Can one electron bind five equal nuclei as a trigonal bipyramid? Bounding the critical charge with a few certificates

An electron moves around these fixed nuclei, whose positions in bohr are R times these (x, y, z):
  1: charge 1 at (0.58, 0, 0)
  2: charge 1 at (−0.29, 0.5, 0)
  3: charge 1 at (−0.29, −0.5, 0)
  4: charge 1 at (0, 0, 0.82)
  5: charge 1 at (0, 0, −0.82)
E(R) is the ground-state energy. In atomic units, without the constant repulsion between the nuclei, H = −∇²/2 + V, where V is the sum over the nuclei of −(charge)/(distance from the nucleus). Write Δ for ∇².

The nuclei repel with an energy C/R, where C, the sum of their inverse distances at R = 1, is just over 9.581. If every nucleus has charge Z ≤ 2 instead, and all distances are divided by Z, the total energy is Z²(E(R) + ZC/R). An atom and bare nuclei far apart have −Z²/2. So the shape is bound only if
  ZC < −R(E(R) + 1/2).
Variational calculations with many Gaussians find the right side largest near R = 2.6, where E ≈ −2.3368 makes it 4.776 (computed). So the condition can be met up to about Z = 0.498. The task is to prove, without a basis set, that the right side is at most K = 4.9 for every R up to 10.

A few values of R are enough. With lengths in units of R, R²H is the kinetic energy plus R times a fixed potential, so R²E(R) is a minimum of linear functions of R. It is therefore concave, and lies above its chords. It is 0 at R = 0. The claim is that it lies above the parabola −R²/2 − KR. If a proved bound E ≥ e puts it above by a margin
  m = R²(1/2 + e) + KR,
call √(2m) that point's radius. The chord between two points R₁ < R₂ stays above the parabola if R₂ − R₁ is at most the sum of their radii, since the tangent from each point touches the parabola one radius away. So it is enough to cover the range from 0 to 10 with intervals of these radii, the last of them centred at 10 or beyond.

The local energy of φ = exp(−S) is
  W = Hφ/φ = V + ΔS/2 − |∇S|²/2.
For any state ψ, integration by parts gives ⟨ψ|H − W|ψ⟩ = ∫|∇ψ − ψ∇φ/φ|²/2 ≥ 0, so E ≥ inf W (Barta's inequality). Here S must be finite inside the region. It may have cusps, but no kink across a surface, which would add a delta function to W. “Proved” means that W ≥ the bound was verified for all configurations by interval arithmetic on boxes, with 1/r as a coordinate far away, and with each pole bounded through its coefficient. Proved bounds on E, and their radii, are rounded down.

Terms that are alike share a coefficient, and are written as sums:
  Σ is over all the nuclei
  Σ_A is over nuclei 1, 2 and 3
  Σ_B is over nuclei 4 and 5
  Σ_K is over the pairs (1, 2), (1, 3) and (2, 3), 1.0R apart
  Σ_L is over the pairs (1, 4), (1, 5), (2, 4), (2, 5), (3, 4) and (3, 5), 1.0R apart
Inside a sum, a is the electron's distance from the first nucleus and b from the second. So |∇a| = 1 and Δa = 2/a, and c = ∇a·∇b is the cosine of the angle between the directions to the two nuclei. Also r² = x² + y² + z².

Each new term in S comes from a scan of simple ones, with constants sized from the charges and the variational calculation at that R. Every candidate in turn is added, with all the coefficients roughly optimized, and one is picked by how much of the gap to the computed E it closes, with a penalty for its length. The other candidates shown are sampled afterwards, favouring those that gain, but leaving out any that beat it or nearly tie.

Round 1. Try R = 0.8. There E ≈ −5.39 (computed), which would allow a radius of 1.3. With only the terms Σ_A(a) and Σ_B(a), S loses too much of the margin. Try about 30 candidates for another term, including these:
  term | best bound | radius
  ln(Σ(1/(1 + a))) | −5.97 | 0.92
  ln(Σ(exp(−a))) | −5.52 | 1.2
  1/Σ(1/(1 + a)) | −5.63 | 1.1
Keep ln(Σ(exp(−a))).
With S = 0.01 Σ_A(a) − 0.16 Σ_B(a) − 3.1 ln(Σ(exp(−a))), E ≥ −5.54 is proved.
So m = 0.8²(1/2 − 5.54) + 4.9×0.8 ≈ 0.694, and the radius is at least 1.17, which reaches from 0 to 1.97. The intervals now reach R = 1.97.

Round 2. Step beyond the intervals by about the last radius, and try R = 3. There E ≈ −2.087 (computed), which would allow a radius of 0.91. The terms so far give at best −2.182 (computed), which loses too much of the margin. Try about 110 candidates for another term, including these:
  term | best bound | radius
  ln(0.7 Σ_A(exp(−2a)) + Σ_B(exp(−2a))) | −2.145 | none
  Σ_A(a²/(5 + a)) | −2.179 | none
  Σ_K(ln(2 + (a − b)²)) | −2.159 | none
  ln(Σ(1/(5 + a)²)) | −2.176 | none
Keep ln(0.7 Σ_A(exp(−2a)) + Σ_B(exp(−2a))). That is still too low, so try about 110 candidates for another term, including these:
  term | best bound | radius
  ln(2 Σ_A(exp(−2a)) + Σ_B(exp(−2a))) | −2.141 | none
  z²/(5 + r²) | −2.137 | none
  Σ_A(√(2 + a²)) | −2.129 | 0.28
  z²/(0.5 + r²) | −2.145 | none
Keep Σ_A(√(2 + a²)). That is still too low, so try about 90 candidates for another term, including these:
  term | best bound | radius
  z²/(0.5 + r²) | −2.128 | 0.31
  Σ_L(ln(5 + (a − b)²)) | −2.126 | 0.36
  Σ_K(ln(2 + (a − b)²)) | −2.124 | 0.41
  ln(Σ(a)) | −2.127 | 0.34
Keep Σ_K(ln(2 + (a − b)²)). That is still too low, so try about 100 candidates for another term, including these:
  term | best bound | radius
  Σ_K(1/(2 + ab)) | −2.119 | 0.51
  Σ_A(1/(2 + a²)) | −2.122 | 0.45
  Σ_L((a − b)⁴) | −2.112 | 0.62
  Σ_A(1/(0.5 + a²)) | −2.122 | 0.45
Keep Σ_L((a − b)⁴).
With S = 0.008 Σ_A(a) + 0.002 Σ_B(a) − 1.02 ln(Σ(exp(−a))) + 0.02 ln(0.7 Σ_A(exp(−2a)) + Σ_B(exp(−2a))) + 0.24 Σ_A(√(2 + a²)) + 0.01 Σ_K(ln(2 + (a − b)²)) − 0.0009 Σ_L((a − b)⁴), E ≥ −2.115 is proved.
So m = 3²(1/2 − 2.115) + 4.9×3 ≈ 0.165, and the radius is at least 0.57, which reaches from 2.43 to 3.57. That leaves a hole between 1.97 and 2.43.

Round 3. Try R = 2.2, inside the hole. There E ≈ −2.661 (computed), which would allow a radius of 0.80.
With S = −0.019 Σ_A(a) − 0.05 Σ_B(a) − 1.46 ln(Σ(exp(−a))) + 0.03 ln(0.7 Σ_A(exp(−2a)) + Σ_B(exp(−2a))) + 0.27 Σ_A(√(2 + a²)) + 0.014 Σ_K(ln(2 + (a − b)²)) − 0.001 Σ_L((a − b)⁴), E ≥ −2.682 is proved.
So m = 2.2²(1/2 − 2.682) + 4.9×2.2 ≈ 0.219, and the radius is at least 0.66, which reaches from 1.54 to 2.86. The intervals now reach R = 3.57.

Round 4. Step beyond the intervals by about the last radius, and try R = 4.1. There E ≈ −1.627 (computed), which would allow a radius of 1.5.
With S = 0.026 Σ_A(a) + 0.003 Σ_B(a) − 0.83 ln(Σ(exp(−a))) + 0.03 ln(0.7 Σ_A(exp(−2a)) + Σ_B(exp(−2a))) + 0.2 Σ_A(√(2 + a²)) + 0.01 Σ_K(ln(2 + (a − b)²)) − 0.0005 Σ_L((a − b)⁴), E ≥ −1.661 is proved.
So m = 4.1²(1/2 − 1.661) + 4.9×4.1 ≈ 0.574, and the radius is at least 1.07, which reaches from 3.03 to 5.17. The intervals now reach R = 5.17.

Round 5. Step beyond the intervals by about the last radius, and try R = 6. There E ≈ −1.216 (computed), which would allow a radius of 2.7.
With S = 0.02 Σ_A(a) + 0.001 Σ_B(a) − 0.86 ln(Σ(exp(−a))) + 0.07 ln(0.7 Σ_A(exp(−2a)) + Σ_B(exp(−2a))) + 0.15 Σ_A(√(2 + a²)) + 0.01 Σ_K(ln(2 + (a − b)²)) − 0.00016 Σ_L((a − b)⁴), E ≥ −1.27 is proved.
So m = 6²(1/2 − 1.27) + 4.9×6 ≈ 1.68, and the radius is at least 1.83, which reaches from 4.17 to 7.83. The intervals now reach R = 7.83.

Round 6. The end of the range needs a certificate of its own, so try R = 10. There E ≈ −0.902 (computed), which would allow a radius of 4.2.
With S = 0.03 Σ_A(a) + 0.005 Σ_B(a) − 0.95 ln(Σ(exp(−a))) + 0.08 ln(0.7 Σ_A(exp(−2a)) + Σ_B(exp(−2a))) + 0.06 Σ_A(√(2 + a²)) + 0.01 Σ_K(ln(2 + (a − b)²)) − 0.000023 Σ_L((a − b)⁴), E ≥ −0.945 is proved.
So m = 10²(1/2 − 0.945) + 4.9×10 ≈ 4.50, and the radius is at least 3, which reaches from 7 to 13. The intervals now reach R = 13.

These 6 certificates prove E(R) ≥ −1/2 − 4.9/R for all R ≤ 10. So at none of those sizes can one electron bind this shape if 0.512 ≤ Z ≤ 2, where the lower end is just over K/C. In particular, H₅⁴⁺ is not bound in this shape at any of these sizes.